Moment hierarchy for the transverse-field Ising antiferromagnet on the J₁–J₂ simple cubic lattice, J = (1, 0.5), h = 2

Spins 1/2 with Pauli matrices X, Y, Z sit on the infinite J₁–J₂ simple cubic lattice. Its 3D cell has one site (A), and A(1,0,0) is A shifted by (1,0,0) cells. Each cell's nine bonds form two symmetry classes:
class 1, J₁ = 1: A–A(1,0,0), A–A(0,1,0), A–A(0,0,1) (first neighbours, making a connected net)
class 2, J₂ = 0.5: A–A(1,1,0), A–A(1,−1,0), A–A(1,0,1), A–A(1,0,−1), A–A(0,1,1), A–A(0,1,−1) (second neighbours, making separate nets)
H = Σ J ZᵢZⱼ − h Σ Xᵢ counts each bond once, with h = 2. Bound the ground-state energy per site, e.

Bounds and proved ranges are rounded outwards (lower ends down, upper ends up). Gaps and percentages come from the printed numbers.

Let z₁, z₂ be the means of ⟨ZZ⟩ over each class and x that of ⟨X⟩ over the sites. Then e = 3z₁ + 3z₂ − 2x. A site's X term anticommutes with its half of its bonds, of norm 6. Their squares add, so e ≥ −√(2² + 6²) ≥ −6.3246.

Any state bounds e from above. These repeat a unit along the given cell vectors, perhaps with commuting or disjoint gates on top, so that interval arithmetic can evaluate them on the infinite lattice.
optimized unit | repeated by | e ≤
two unentangled spins | (1,0,0) (0,1,1) (0,1,−1) | −2.5 + 10⁻⁶
two spins with 18 commuting gates exp(−iθSᶻSᶻ), one a bond, in local axes | (1,0,0) (0,1,1) (0,1,−1) | −2.5190
one 16-site cluster | (2,−2,0) (1,1,2) (1,1,−2) | −2.5098
one 12-site cluster joined by three 4-site gates | (2,0,−2) (1,0,2) (0,2,0) | −2.5150

The matrix ⟨P†Q⟩ over any list of operators is positive semidefinite in every state. A ground state averaged over symmetries keeps its energy, so entries can be equated under translations and 48 point operations, and many vanish or coincide by spin symmetries and time reversal. Optimizing over the remaining entries, or moments, is a semidefinite program, whose dual certificate is verified in interval arithmetic. The list is centred on A, with 1 included, and reach is the sum of an operator's sites' distances from the centre, in bonds. For example, with A, A(1,0,0), A(1,1,0), A(−1,0,0) as sites 0 to 3, the matrix's real part includes
P \ Q | Z₀ | Z₁ | Z₂ | Z₃ | iY₀
Z₀ | 1 | z₁ | z₂ | z₁ | x
Z₁ | z₁ | 1 | z₁ | ⟨Z₁Z₃⟩ | 0
Z₂ | z₂ | z₁ | 1 | ⟨Z₂Z₃⟩ | 0
Z₃ | z₁ | ⟨Z₁Z₃⟩ | ⟨Z₂Z₃⟩ | 1 | 0
iY₀ | x | 0 | 0 | 0 | 1

rung | operators added (how many) | moments | e ≥ | relative gap to −2.5190 | uncertified z₁, z₂, x | seconds
1 | X, Y, Z to reach 1 (57); H's own bond strings to reach 1 (18) | 33 | −2.6285 | 4.3% | −0.23, −0.23, 0.62 | <0.1
2 | X, Y, Z to reach 2 (279); H's own bond strings to reach 2 (78) | 188 | −2.5730 | 2.1% | −0.25, −0.23, 0.57 | 1
3 | other Pauli strings on bonds to reach 1 (144) | 435 | −2.5427 | 0.94% | −0.24, −0.23, 0.57 | 2
4 | H's own bond strings to reach 3 (264) | 754 | −2.5427 | 0.94% | −0.24, −0.23, 0.57 | 9

Starting from rung 3's −2.5427, each group of operators is either dropped or extended by one shell:
operators | e ≥ if dropped | next reach (how many) | moments | e ≥ if extended
X, Y, Z | −2.6630 | not run | – | –
H's own bond strings | −2.5427 | 3 (264) | 754 | −2.5427
other Pauli strings on bonds | −2.5730 | not run | – | –
Dropping X, Y, Z costs most, 0.1203 or 508% of that rung's gap.

Rung 3 raises the −6.3246 found by hand to −2.5427, with a separate certificate that isn't printed. So −2.5427 ≤ e ≤ −2.5190, which is 0.0190 to 0.0427 below the unentangled state's −2.5. Minimizing and maximizing a mean under rung 3 and e ≤ −2.5190 bounds it too.
symmetry-averaged mean | rung 4, uncertified | best trial state | proved range
z₁ | −0.240 | −0.244 | −0.277 to −0.194
z₂ | −0.229 | −0.238 | −0.270 to −0.173
x | 0.569 | 0.538 | 0.445 to 0.693
ZZ on A–A(1,1,1) (2 steps) | 0.664 | not run | 0.492 to 0.799
ZZ on A–A(2,0,0) (2 steps) | 0.659 | not run | 0.479 to 0.798

At other values of h, rung 3 and a state with commuting gates, its repeating unit and angles chosen afresh for each row, give these bounds, beside the rung's uncertified means:
h | e ≥ | e ≤ | relative gap | z₁ | z₂ | x | ZZ on A–A(1,1,1)
0.5 | −2.0318 | −2.0313 | 0.025% | −0.33 | −0.33 | 0.13 | 0.98
1 | −2.1294 | −2.1262 | 0.15% | −0.31 | −0.31 | 0.26 | 0.93
1.5 | −2.2980 | −2.2873 | 0.47% | −0.28 | −0.28 | 0.41 | 0.83
2.5 | −2.8673 | −2.8274 | 1.4% | −0.19 | −0.16 | 0.73 | 0.44
3 | −3.2705 | −3.2214 | 1.5% | −0.13 | −0.09 | 0.88 | 0.19
4 | −4.2021 | −4.1796 | 0.54% | −0.08 | −0.04 | 0.96 | 0.05